Slowest relaxation of a stirred mixture of 4 species

N particles react by
2A ⇌ A + B, k = 2 forward, 1 back
2A ⇌ 2B, k = 4 forward, 1 back
A + C ⇌ B + D, k = 4 forward, 2 back
2C ⇌ 2D, k = 1 forward, 1 back
C + D ⇌ 2D, k = 2 forward, 2 back
at rates k·nn′/N, or k·n(n − 1)/N for like reactants. Bound the master equation's least nonzero decay rate Δ, over all compositions, as N → ∞.

All bounds are rounded outwards (lower ones down, upper ones up). The percentage width comes from the printed bounds.

Write dp/dt = −Hp/N. Detailed balance holds at A:B:C:D = 1:2:1:1, so H is similar to a sum of positive terms hᵢⱼ, one for each pair of particles. It conserves n(C) + n(D). Two particles: H = [[12,−1,−2], [−4,1,0], [−8,0,2]] on AA,AB,BB; H = [[4,−2], [−4,2]] on AC,BD; H = [[2,0,−2], [0,2,−4], [−2,−2,6]] on CC,CD,DD; and H = 0 on any other pair. So a pair term has norm at most 13.685.

Upper bounds. The fractions obey a′ = −10a² + ab − 4ac + 2b² + 2bd, b′ = 10a² − ab + 4ac − 2b² − 2bd, c′ = −4ac + 2bd − 2c² − 2cd + 4d², d′ = 4ac − 2bd + 2c² + 2cd − 4d². Near an equilibrium, linear observables are eigenfunctions up to an error of order 1/√N, so each nonzero eigenvalue x of the linearized dynamics is at least Δ. Among the species present, its matrix is minus the Jacobian. For absent species it is instead minus the rate matrix of one such particle in that background, which counts as lost when a reaction leaves two of them. A search for equilibria with low x gave these examples. By composition A:B:C:D,
1:2:0:0 has [[18,−9,0,0], [−18,9,0,0], [0,0,4,−4], [0,0,−4,4]]/3, x²(3x − 8)(x − 9) = 0, so Δ ≤ 8/3.
0:0:1:1 has [[2,−1,0,0], [−2,1,0,0], [0,0,3,−3], [0,0,−3,3]], x²(x − 3)(x − 6) = 0, so Δ ≤ 3.
6:12:1:1 has [[56,−28,12,−12], [−56,28,−12,12], [2,−1,15,−15], [−2,1,−15,15]]/10, x²(25x² − 285x + 612) = 0, so Δ ≤ (57 − 3√89)/10 ≤ 2.870.
1:2:1:1 has [[22,−11,4,−4], [−22,11,−4,4], [4,−2,10,−10], [−4,2,−10,10]]/5, x²(5x − 17)(5x − 36) = 0, so Δ ≤ 17/5.
1:2:2:2 has [[26,−13,4,−4], [−26,13,−4,4], [8,−4,16,−16], [−8,4,−16,16]]/7, x²(49x² − 497x + 1152) = 0, so Δ ≤ (71 − √433)/14 ≤ 3.586.

Lower bounds. H² sums products of pair terms that coincide (≥ 0), share one particle (T) or are disjoint (R ≥ 0). If T + tR ≥ κH for n particles and some fixed t, averaging over the n-subsets of N particles gives T + tR(n − 3)/(N − 3) ≥ κH(N − 2)/(n − 2). For large N the left side is at most H², so Δ ≥ κ/(n − 2). For n = 3, κ is the least generalized eigenvalue away from the zero mode. On the classes of connected states on which H acts:
AAA,AAB,ABB,BBB: H = [[36,−2,−2,0], [−12,14,−2,−6], [−24,−4,4,0], [0,−8,0,6]], T = [[876,−66,−48,12], [−396,102,6,−36], [−576,12,42,0], [96,−48,0,24]], 4κ³ − 129κ² + 801κ − 1188 = 0, κ = 2.226
AAC,AAD,ABC,ABD,BBC,BBD: H = [[20,0,−1,−2,−2,0], [0,12,0,−1,0,−2], [−4,0,5,0,0,−4], [−8,−4,0,3,0,0], [−8,0,0,0,2,0], [0,−8,−4,0,0,6]], T = [[224,8,−12,−34,−16,4], [8,0,8,−2,0,−8], [−48,32,16,8,0,−20], [−136,−8,8,12,16,0], [−64,0,0,16,0,0], [16,−32,−20,0,0,24]], κ(13κ⁴ − 124κ³ − 702κ² + 3256κ + 4368) = 0, κ = −5.730
ACC,ACD,ADD,BCC,BCD,BDD: H = [[10,0,−2,0,−2,0], [0,6,−4,0,0,−4], [−2,−2,6,0,0,0], [0,0,0,2,0,−2], [−8,0,0,0,4,−4], [0,−4,0,−2,−2,10]], T = [[64,0,−16,0,−16,8], [0,24,−16,8,8,−40], [−16,−8,0,0,4,8], [0,8,0,0,0,−8], [−64,16,16,0,16,−24], [16,−40,16,−8,−12,56]], κ(9κ⁴ − 84κ³ − 76κ² + 1392κ + 832) = 0, κ = −3.507
CCC,CCD,CDD,DDD: H = [[6,0,−2,0], [0,6,−4,−6], [−6,−4,10,−12], [0,−2,−4,18]], T = [[24,0,−16,24], [0,32,−16,−48], [−48,−16,104,−216], [24,−16,−72,240]], κ³ − 23κ² + 142κ − 256 = 0, κ = 3.389
That proves nothing.
For n = 4, t = 1, κ is the least generalized eigenvalue away from the zero mode. On the classes of connected states on which H acts:
AAAA,AAAB,AABB,ABBB,BBBB: H = [[72,−3,−2,0,0], [−24,39,−4,−6,0], [−48,−12,18,−3,−12], [0,−24,−4,9,0], [0,0,−8,0,12]], T + R = [[4368,−270,−140,24,24], [−2160,1278,−112,−192,48], [−3360,−336,372,6,−192], [768,−768,8,162,0], [384,96,−128,0,120]], 11κ⁴ − 1208κ³ + 39288κ² − 432288κ + 1412208 = 0, κ = 5.837
the 8 states connected to AAAC: κ = −2.763
the 9 states connected to AACC: κ = −2.470
the 8 states connected to ACCC: κ = −0.5241
CCCC,CCCD,CCDD,CDDD,DDDD: H = [[12,0,−2,0,0], [0,12,−4,−6,0], [−12,−6,16,−12,−12], [0,−6,−8,24,−24], [0,0,−2,−6,36]], T + R = [[120,0,−40,24,24], [0,144,−48,−120,192], [−240,−72,320,−288,−240], [96,−120,−192,672,−1152], [24,48,−40,−288,1176]], 17κ⁴ − 1296κ³ + 33120κ² − 338176κ + 1188096 = 0, κ = 8.456
That proves nothing.

Lower bounds on Δ as n grows. Knabe's version uses only the n-particle gap ε and the pair term's norm, and the other columns are κ/(n − 2):
n | largest matrix | gap ε of H ≥ | Knabe (ε − 13.685)/(n − 2) | t = 0 | t = 1 | t = 100 | seconds
3 | 6 | 1.204 | none | fails (≈ −5.7) | fails (≈ −5.7) | fails (≈ −5.7) | 0.03
4 | 9 | 3.232 | none | fails (≈ −2.4) | fails (≈ −1.4) | fails (≈ −1.1) | 0.03
5 | 12 | 5.785 | none | fails (≈ −0.96) | fails (≈ −0.065) | 0.867 | 0.04
7 | 20 | 13.63 | none | 0.164 | 1.28 | 1.68 | 0.08
10 | 36 | 22.42 | 1.09 | 0.840 | 1.96 | 2.08 | 0.1
15 | 72 | 35.84 | 1.70 | 1.22 | 2.26 | 2.31 | 0.3
25 | 182 | 62.56 | 17/8 | 1.41 | 2.44 | 2.47 | 2

So 2.47 ≤ Δ ≤ 8/3, a width of 7.4% of the upper bound. A worst state (uncertified) at n = 25, t = 100 has mean composition 32:64:2:2%, against 33:67:0:0% for the best equilibrium above.